Extinction rate of branching run-and-tumble particles

Each site of an infinite chain is empty (0) or holds a particle (moving right, R, or left, L). Strings of adjacent sites change as follows:
R → 0 and L → 0 at rate 1 each
R0 → 0R and 0L → L0 at rate 1 each
R → L and L → R at rate 0.5 each
R0 → RR and 0L → LL at rate 0.25 each
Bound the gap α above the empty state: the supremum of the rates at which the mean particle number decays exponentially from every finite start.

Bounds are rounded outwards (lower ones down, upper ones up). Percentages come from the printed bounds.

Let [w] count the occurrences of a pattern w, with * for any site, and let a prime denote the expected rate of change. Empty sites can be eliminated, as in [R0] = [R] − [RL] − [RR]. Then
[L]′ = −1.25[L] + 0.5[R] − 0.25[LL] − 0.25[RL]
[R]′ = 0.5[L] − 1.25[R] − 0.25[RL] − 0.25[RR]
[LL]′ = 0.25[L] − 4.25[LL] + 0.5[LR] + 0.25[RL] + 1.25[L*L] − 0.25[LLL] − 1.25[LRL] + [RLL]
[RL]′ = 0.5[LL] − 3[RL] + 0.5[RR] + 2.5[R*L] − 2.5[RLL] − 2.5[RRL]
[RR]′ = 0.25[R] + 0.5[LR] + 0.25[RL] − 4.25[RR] + 1.25[R*R] − 1.25[RLR] + [RRL] − 0.25[RRR]

Lower bounds. These equations need not close. It is enough to find a combination F, at least a multiple of the particle number, with F′ ≤ −γF in every finite configuration; then α ≥ γ.
- F = [L] + [R] has F′ = −0.75[L] − 0.75[R] − 0.25[LL] − 0.5[RL] − 0.25[RR]. On the configurations R, L, RR, RL, LR, LL, −F′/F is 0.75, 0.75, 0.88, 1.00, 0.75, 0.88. In general −F′ − 0.75F = 0.25[RR] + 0.5[RL] + 0.25[LL] ≥ 0, so α ≥ 0.75.
- F = 12[L] + 12[R] − [LL] − 3[RL] − [RR] = 10[R] + 11[L] + [0L] + 2[R0] + [RR] has F′ = −9.25[L] − 9.25[R] − 0.25[LL] − [LR] + 2.5[RL] − 0.25[RR] − 1.25[L*L] + 0.25[LLL] + 1.25[LRL] − 7.5[R*L] − 1.25[R*R] + 6.5[RLL] + 1.25[RLR] + 6.5[RRL] + 0.25[RRR]. On the configurations R, L, RR, RL, LR, LL, −F′/F is 0.77, 0.77, 0.82, 0.76, 0.81, 0.82. In general −F′ − 0.76F = 0.04[R] + 1.19[RR] + [LR] + 1.27[LL] + 0.09[0R0] + 0.13[0L0] + 0.13[0LR] + 1.25[R0R] + 7.5[R0L] + 0.91[RRR] + 0.91[RRL] + 0.87[RLL] + 1.25[L0L] + 0.09[LR0] + 0.87[LLL] ≥ 0, so α ≥ 0.76.

Upper bounds. Ending the process once its particles span more than 2 sites only speeds the decay. The shapes R, L, RR, RL, LR, LL then have the generator G = [[−1.75,0.5,0.25,0,0,0], [0.5,−1.75,0,0,0,0.25], [2,0,−4.25,0.5,0.5,0], [1,1,0.5,−3,0,0.5], [1,1,0.5,0,−5.5,0.5], [0,2,0,0.5,0.5,−4.25]]. The vector f = (11, 11, 10, 16, 7, 10) has −Gf = (11.25, 11.25, 9, 16, 6.5, 9) ≤ 1.03f, so α ≤ 1.03. Widths 1, 2, 3, 5, 7 with f optimized give 1.25, 1.02, 0.899, 0.821, 0.799 (the last in 2 s).

An F with F′ ≥ −γF likewise gives α ≤ γ. Linear programs over the patterns up to each length, verified in integers, give:
length | α ≥ | α ≤ | seconds
1 | 0.750 | 1.00 | 0.2
2 | 0.777 | 0.917 | 0.2
3 | 0.783 | 0.866 | 0.2
4 | 0.784 | 0.835 | 0.7
5 | 0.785 | 0.816 | 7

So 0.785 ≤ α ≤ 0.799, a width of 1.8% of the upper bound. Counts of single sites reach 94% of the upper bound.